An organic radical with 8 nuclei, in a field

An electron spin 1/2 has H = 60 Sᶻ + Σ A S·I (model values, MHz) with 1 × ¹H (I = 1/2, A = 24), 3 × ¹³C (I = 1/2, A = 12), 1 × ¹H (I = 1/2, A = 8) and 3 × ¹⁹F (I = 1/2, A = −15). Bound the lowest energy E at M = Sᶻ + Σ Iᶻ = −1/2 and 3/2.

Bounds are rounded outwards (lower ones down, upper ones up), and the pieces' minima and the coefficients in Hψ/ψ are rounded down. Gains and percentages come from the printed bounds.

A star of bonds has no sign problem, so by Perron–Frobenius each group's total spin K is maximal in the lowest state, K = (1/2, 3/2, 1/2, 3/2). Give each a piece A S·K + βSᶻ − μm, with m = Sᶻ + Kᶻ. These sum to H − μM if Σβ = 60 + 3μ, and then E ≥ μM + the sum of their minima. Their lower Breit–Rabi levels are −A/4 − μm − ½√(A²(K+½)² + 2Aβm + β²), or AK/2 ± β/2 − μm in the stretched states m = ±(K+½). With μ = 0, β = (33, 16, 11, 0) gives E ≥ −26.403 − 20.436 − 8.801 − 11.250 = −66.89 at every M.

Barta's bound is E ≥ min Hψ/ψ for any ψ > 0, with the off-diagonal elements made negative. View a group as 2K qubits with n up, and take ψ = Π zⁿ. To the diagonal energy, flip-flops add −Σ|A|z(2K − n)/2 with the electron up, and −Σ|A|n/(2z) with it down.

M = −1/2. The basis state Sᶻ = −1/2, Kᶻ = (1/2, 3/2, −1/2, −3/2) gives E ≤ −(60 + 24×1/2 + 12×3/2 − 8×1/2 + 15×3/2)/2 = −54.25. With μ = −4 the minima are:
  A = 24, β = 25.7, at m = 0: −6 − ½√(24² + 25.7²) ≥ −23.582
  A = 12, β = 25.5, at m = 0: −3 − ½√(24² + 25.5²) ≥ −20.509
  A = 8, β = 8.6, at m = 0: −2 − ½√(8² + 8.6²) ≥ −7.873
  A = −15, β = −11.8, at m = −2 (stretched): −11.25 + 5.9 − 8 ≥ −13.350
So E ≥ −23.582 − 20.509 − 7.873 − 13.350 + 2 = −63.314. With z = (2.2, 2.2, 0.84, 1), Hψ/ψ is at least:
  electron up, Σn = 3: −67.61 + 38.4n₁ + 19.2n₂ + 7.36n₃, least at (0, 0, 0, 3): −67.61
  electron down, Σn = 4: −24.25 − 17.455n₁ − 8.728n₂ − 8.762n₃, least at (1, 2, 1, 0): −67.923
So E ≥ −67.923 by Barta. Diagonalizing 26 states certifies [−57.2693, −57.2692], with ⟨Kᶻ⟩ ≈ (0.46, 1.33, −0.36, −1.47).

M = 3/2. The basis state Sᶻ = −1/2, Kᶻ = (1/2, 3/2, 1/2, −1/2) gives E ≤ −(60 + 24×1/2 + 12×3/2 + 8×1/2 + 15×1/2)/2 = −50.75. With μ = 4 the minima are:
  A = 24, β = 28, at m = 0: −6 − ½√(24² + 28²) ≥ −24.440
  A = 12, β = 13, at m = 1: −3 − 4 − ½√(24² + 312 + 13²) ≥ −23.256
  A = 8, β = 9, at m = 0: −2 − ½√(8² + 9²) ≥ −8.021
  A = −15, β = 22, at m = −1: 3.75 + 4 − ½√(30² + 660 + 22²) ≥ −14.856
So E ≥ −24.440 − 23.256 − 8.021 − 14.856 + 6 = −64.573. With z = (2.6, 3.6, 5.9, 4.7), Hψ/ψ is at least:
  electron up, Σn = 5: −201.1 + 43.2n₁ + 27.6n₂ + 27.6n₃ + 27.75n₄, least at (0, 3, 1, 1): −62.95
  electron down, Σn = 6: −24.25 − 16.616n₁ − 7.667n₂ − 4.678n₃ + 5.904n₄, least at (1, 3, 1, 1): −62.641
So E ≥ −62.95 by Barta. Diagonalizing 20 states certifies [−55.4714, −55.4713], with ⟨Kᶻ⟩ ≈ (0.47, 1.46, 0.49, −0.47).

Each bound's distance from the upper end of E's enclosure, relative to that end's gain below the basis state. The last two bounds optimize a log ψ that is quadratic in the n's:
M | gain | pieces | Barta | quadratic, lower | quadratic, upper
−1/2 | 3.0192 | 200% | 353% | −57.41 (4.7%) | −57.2617 (0.25%)
3/2 | 4.7213 | 193% | 158% | −56.07 (13%) | −55.4648 (0.14%)